Two atoms in a one-dimensional trap with a point barrier

Atoms A and B of masses 1 and 3 move on a continuous line, each in a harmonic trap with ħ = ω = 1, at whose centre sits a fixed point barrier C. Pairs repel by gδ(x − x′), with g(AB) = 2, g(AC) = 2 and g(BC) = 0.5. E is the second level of even parity.

Bounds are rounded outwards (lower ones down, upper ones up). Gaps come from the printed numbers.

In mass-scaled coordinates this is a plane oscillator, where a pair of reduced mass μ makes a δ line of strength γ = g√μ: 2√(3/4) = 1.7321 for AB, 2√1 = 2.0000 for AC and 0.5√3 = 0.86603 for BC. Each ordering fills a wedge of angle φ, with cos²φ = (3/4) × 1/1² = 3/4 (30.00°) for BAC, cos²φ = (3/4) × 3/3² = 1/4 (60.00°) for ABC and φ = 90° for ACB. Free levels are 1, 3, 3, 3, 5, 5, 5, 5, …, and hard cores on all three pairs give 1 + 180°/60.00° in ABC, so 3 ≤ E ≤ 4.

In the free states with (2, 0), (1, 1) and (0, 2) quanta along and across AB, √π V = 1.7321 × [[1, 0, 0], [0, 0, 0], [0, 0, 1/2]] + 2.0000 × [[19/32, 0.3827, 9/32], [0.3827, 9/16, −0.0765], [9/32, −0.0765, 11/32]] + 0.86603 × [[11/32, 0.0765, 9/32], [0.0765, 9/16, −0.3827], [9/32, −0.3827, 19/32]] ≈ [[3.217, 0.832, 0.806], [0.832, 1.612, −0.484], [0.806, −0.484, 2.068]], with eigenvalues 0.771, 2.349 and 3.777, so first order estimates 3 + 0.771/√π = 3.435.

Weinstein weakens each line by letting it act on only n Hermite modes. With G their free resolvent, each negative eigenvalue of 1/γ + G(ε) is a level lifted above ε. Take ε = 3.07 and the mode exp(−x²/2), which leaves 2.57 for the motion across. On one line G = Γ(−1.035)/2Γ(−0.535) = −3.9605. Between lines √π G = Σⱼ C(2j, j) 4⁻ʲ cos²ʲφ/(2j + 1 − ε):
AB and AC: −1/2.07 − (3/8)/0.07 + (27/128)/1.93 + (135/1024)/3.93 + 0.0865/5.93 + …, so the whole series gives G = −3.1962
AB and BC: −1/2.07 − (1/8)/0.07 + (3/128)/1.93 + (5/1024)/3.93 + 0.00107/5.93 + …, so G = −1.2724
AC and BC: −1/2.07, so G = −0.2726.
On AB, AC and BC, 1/γ + G = [[0.5774 − 3.9605, −3.1962, −1.2724], [−3.1962, 0.5000 − 3.9605, −0.2726], [−1.2724, −0.2726, 1.1547 − 3.9605]], with eigenvalues −6.91, −2.71 and −0.029. Of four free levels under 3.07, one can stay, so E ≥ 3.07. At 3.12, [[−1.693, −1.928, −0.846], [−1.928, −1.771, −0.266], [−0.846, −0.266, −1.116]] lifts two of four, too few.

Rayleigh–Ritz with polynomials in each wedge's polar coordinates gives upper bounds. Gaps are relative to the shift from 3, about 0.288.
n | trial functions | lower | upper | gap | time
1 | 7 | 3.07 | 4.00 | 323% | 0.11 s
2 | 19 | 3.287 | 3.306 | 6.6% | 0.14 s
4 | 61 | 3.28836 | 3.28852 | 0.056% | 0.18 s
8 | 127 | 3.288458 | 3.288492 | 0.012% | 0.31 s
16 | 271 | 3.288481 | 3.288492 | 0.0038% | 0.69 s
32 | 433 | 3.2884882 | 3.2884917 | 0.0012% | 2.1 s
So 3.2884882 ≤ E ≤ 3.2884917. Eight modes give 3.000 without AB (whose trial ⟨V⟩ is 0.124), 3.214 without AC (whose trial ⟨V⟩ is 0.014) and 3.201 without BC (whose trial ⟨V⟩ is 0.070).

The same methods enclose the other low levels of this symmetry.
level | free | bounds (lower at n = 8) | all cores hard
lowest | 1 | [2.22462, 2.22561] | 1 + 180°/90.00° ≈ 3.000 in ACB
third | 3 | [4.0500, 4.0516] | 3 + 180°/90.00° ≈ 5.000 in ACB
fourth | 3 | [4.15447, 4.15547] | 1 + 360°/90.00° ≈ 5.000 in ACB
fifth | 5 | [5.249616, 5.249676] | 3 + 180°/60.00° ≈ 6.000 in ABC
sixth | 5 | [5.384093, 5.384117] | 1 + 180°/30.00° ≈ 7.000 in BAC

Scaling all couplings:
g(AB), g(AC), g(BC) | lower at n = 16 | upper
0.2, 0.2, 0.05 | 3.0409799 | 3.0409800
1, 1, 0.25 | 3.1698538 | 3.1698562
4, 4, 1 | 3.458312 | 3.458337
20, 20, 5 | 3.8421337 | 3.8421414